Choosing moments to bound the energy of a nine-site piece of the triangular lattice in the attractive Hubbard model

The sites, with one orbital each, lie on a triangular grid:

 1   2       3   4
   5   6   7   8
     9

The 13 nearest-neighbour bonds are 1–2, 3–4, 5–6–7–8, 1–5, 2–5, 2–6, 3–7, 3–8, 4–8, 5–9 and 6–9. The Hamiltonian is H = −t Σ hᵢⱼ + U Σ nᵢ↑nᵢ↓, where hᵢⱼ = Σσ (c†ᵢσ cⱼσ + h.c.) hops along a bond. Here t = −1 and U = −2, so energies are in units of |t|.

E₀ is the lowest energy of this finite lattice model with eight electrons. Which of eight families of constraints raise a lower bound on it most cheaply?

Bounds are rounded outwards (lower ones down, upper ones up). Unless stated otherwise, gaps and percentages come from the printed numbers.

The one-electron levels are −2.062, −1.482, −1.340, −1, −0.597, 0.143, 0.740, 2.514 and 3.085, so eight free electrons close a shell below a gap of 0.403, at a total of −11.77. With the interaction, the best determinant found gives E₀ ≤ −15.9422, and a Lanczos vector of spin 0 over 15,876 determinants gives E₀ ≤ −16.3468. Their difference, 0.4046, serves as the correlation energy.

A ground state makes the matrix ⟨A†B⟩ positive semidefinite for A, B in any list of operators, and has ⟨A†(Σnᵢ − 8)⟩ = 0, so the least ⟨H⟩ under these conditions is a lower bound. The first list has 1, cᵢσ, nᵢ, nᵢ↑nᵢ↓, cᵢ↑cᵢ↓, the spins Sᵢ and their adjoints. Averaging over spin rotations and the symmetry (3↔8) leaves 218 unknown moments, and the bound is −19.7675, which up to rounding is the free value plus U for four pairs. No state has the optimal moments found. They make site 5 empty, single and double with probabilities p₀ = 0.408, p₁ = 0.000 and p₂ = 0.592, for which Cauchy–Schwarz limits √(⟨h₁₅⟩² + ⟨h₂₅⟩² + ⟨h₅₆⟩² + ⟨h₅₉⟩²) to √(8p₁)(√p₀ + √p₂) = 0.00, yet they have √(1.259² + 0.488² + 0.429² + 1.342²) = 1.95.

At site 2 the equations of motion are
  [c₂↑, H] = c₁↑ + c₅↑ + c₆↑ − 2n₂↓c₂↑,
  [n₂↓c₂↑, H] = −2n₂↓c₂↑ + (n₂↓c₁↑ − S⁻₂c₁↓ + c†₁↓c₂↑c₂↓) + (n₂↓c₅↑ − S⁻₂c₅↓ + c†₅↓c₂↑c₂↓) + (n₂↓c₆↑ − S⁻₂c₆↓ + c†₆↓c₂↑c₂↓).
They suggest some of these eight candidates, each taken together with adjoints, spin-rotated images and i ↔ j:
- Hubbard operators: nᵢ↓cᵢ↑ on the 9 sites
- bond hops: c†ᵢσ cⱼσ′ on the 13 bonds
- spin-dressed electrons: Sᶻᵢcⱼ↑ + S⁻ᵢcⱼ↓ on the 13 bonds
- pair-dressed holes: c†ⱼ↓cᵢ↑cᵢ↓ on the 13 bonds
- electron triples: cᵢ↑cᵢ↓cⱼ↑ on the 13 bonds
- spin twists: Sᵢ×Sⱼ on the 13 bonds
- distant pair dressings: c†ₖ↓cᵢ↑cᵢ↓ on the 9 pairs i, k two bonds apart
- two-site density matrices: ρ ⪰ 0 on the 13 bonds

Each round tries every candidate left. The table gives the share of the remaining gap that it closes, and in brackets the moments that it adds. Of those that close at least 2% and a third of the round's largest share, the best per added moment is kept. A row ends when its family is kept. We stop after six rounds. Figures for sets whose bounds aren't printed use unrounded values.

candidate | round 1 | round 2 | round 3 | round 4 | round 5 | round 6
Hubbard operators | 87% (86) | 82% (54)
bond hops | 84% (390) | 75% (369) | 23% (369) | 15% (313) | 29% (267) | 1% (267)
spin-dressed electrons | 51% (356) | 25% (324) | 40% (431)
pair-dressed holes | 0% (324) | 20% (303) | 27% (434) | 37% (668)
electron triples | 0% (292) | 5% (270) | 0% (270) | 2% (247) | 45% (114)
spin twists | 0% (50) | 9% (50) | 0% (50) | 0% (50) | 0% (50) | 0% (50)
distant pair dressings | 0% (205) | 4% (205) | 5% (287) | 11% (513) | 28% (709) | 12% (665)
two-site density matrices | 36% (32)

round | added | moments | largest block | seconds for the kept set | E₀ ≥ | gap/correlation energy
1 | two-site density matrices | 250 | 16 | 0.2 | −18.5472 | 544%
2 | Hubbard operators | 304 | 16 | 0.2 | −16.7374 | 97%
3 | spin-dressed electrons | 735 | 37 | 0.6 | −16.5797 | 58%
4 | pair-dressed holes | 1403 | 58 | 1.9 | −16.4931 | 36%
5 | electron triples | 1517 | 58 | 2.0 | −16.4270 | 20%
6 | distant pair dressings | 2182 | 74 | 4.9 | −16.4176 | 17%

The pair-dressed holes work together with the two-site density matrices: they raise the bound by under 0.001 in round 1, but by 0.430 in round 2. Once the Hubbard operators are in, the gain from bond hops falls from 1.661 to 0.089. Leaving one family out of the final set multiplies its gap by 1.06 (two-site density matrices), 16 (Hubbard operators), 1.96 (spin-dressed electrons), 2.9 (pair-dressed holes), 1.48 (electron triples) and 1.13 (distant pair dressings).

Here are some uncertified moments of the optima found, beside the symmetry-averaged trial state's. Some spin correlations are left out.

moment | round 1 | round 2 | round 6 | trial state
⟨n₁⟩ | 0.662 | 0.585 | 0.487 | 0.426
⟨n₂⟩ | 0.836 | 0.849 | 0.770 | 0.738
⟨n₃⟩ | 1.202 | 1.271 | 1.369 | 1.416
⟨n₄⟩ | 0.609 | 0.600 | 0.572 | 0.569
⟨n₅⟩ | 1.248 | 1.280 | 1.344 | 1.371
⟨n₆⟩ | 0.895 | 0.924 | 0.921 | 0.933
⟨n₇⟩ | 0.729 | 0.691 | 0.668 | 0.644
⟨n₁↑n₁↓⟩ | 0.275 | 0.190 | 0.129 | 0.096
⟨n₂↑n₂↓⟩ | 0.371 | 0.305 | 0.237 | 0.212
⟨n₃↑n₃↓⟩ | 0.523 | 0.498 | 0.527 | 0.542
⟨n₄↑n₄↓⟩ | 0.252 | 0.195 | 0.156 | 0.141
⟨n₅↑n₅↓⟩ | 0.551 | 0.495 | 0.503 | 0.513
⟨n₆↑n₆↓⟩ | 0.401 | 0.307 | 0.283 | 0.280
⟨n₇↑n₇↓⟩ | 0.318 | 0.207 | 0.170 | 0.154
⟨h₁₂⟩ | −0.721 | −0.718 | −0.535 | −0.464
⟨h₁₅⟩ | −1.121 | −0.976 | −1.021 | −1.023
⟨h₂₅⟩ | −0.689 | −0.691 | −0.649 | −0.643
⟨h₂₆⟩ | −1.038 | −0.954 | −1.094 | −1.153
⟨h₃₄⟩ | −0.890 | −0.872 | −0.890 | −0.924
⟨h₃₇⟩ | −0.871 | −0.827 | −0.880 | −0.898
⟨h₃₈⟩ | −1.018 | −1.057 | −1.095 | −1.114
⟨S₁·S₂⟩ | – | – | −0.040 | −0.031
⟨S₁·S₅⟩ | – | – | −0.079 | −0.080
⟨S₂·S₅⟩ | – | – | −0.042 | −0.043
⟨S₂·S₆⟩ | – | – | −0.084 | −0.093
⟨S₃·S₄⟩ | – | – | −0.068 | −0.072
⟨S₃·S₇⟩ | – | – | −0.064 | −0.067

With the multipliers checked in interval arithmetic, the families kept give −16.4176 ≤ E₀ ≤ −16.3468. For other values of U, here is the bracket with the first list and Hubbard operators, and the share of it that one more family closes.

U | −8 | 1 | 2 | 4 | 8 | 16
E₀ ≤ | −35.644 | −9.959 | −8.583 | −6.846 | −5.174 | −4.042
E₀ ≥ | −36.808 | −10.299 | −9.398 | −8.317 | −7.329 | −6.609
bond hops | 17% | 36% | 24% | 22% | 20% | 12%
spin-dressed electrons | 20% | 74% | 63% | 65% | 67% | 68%
pair-dressed holes | 30% | 21% | 10% | 6% | 3% | 2%
electron triples | 0% | 0% | 0% | 0% | 0% | 0.4%
spin twists | 0% | 0% | 0% | 0% | 0% | 0%
distant pair dressings | 3% | 3% | 2% | 3% | 3% | 2%
two-site density matrices | 20% | 20% | 19% | 24% | 41% | 60%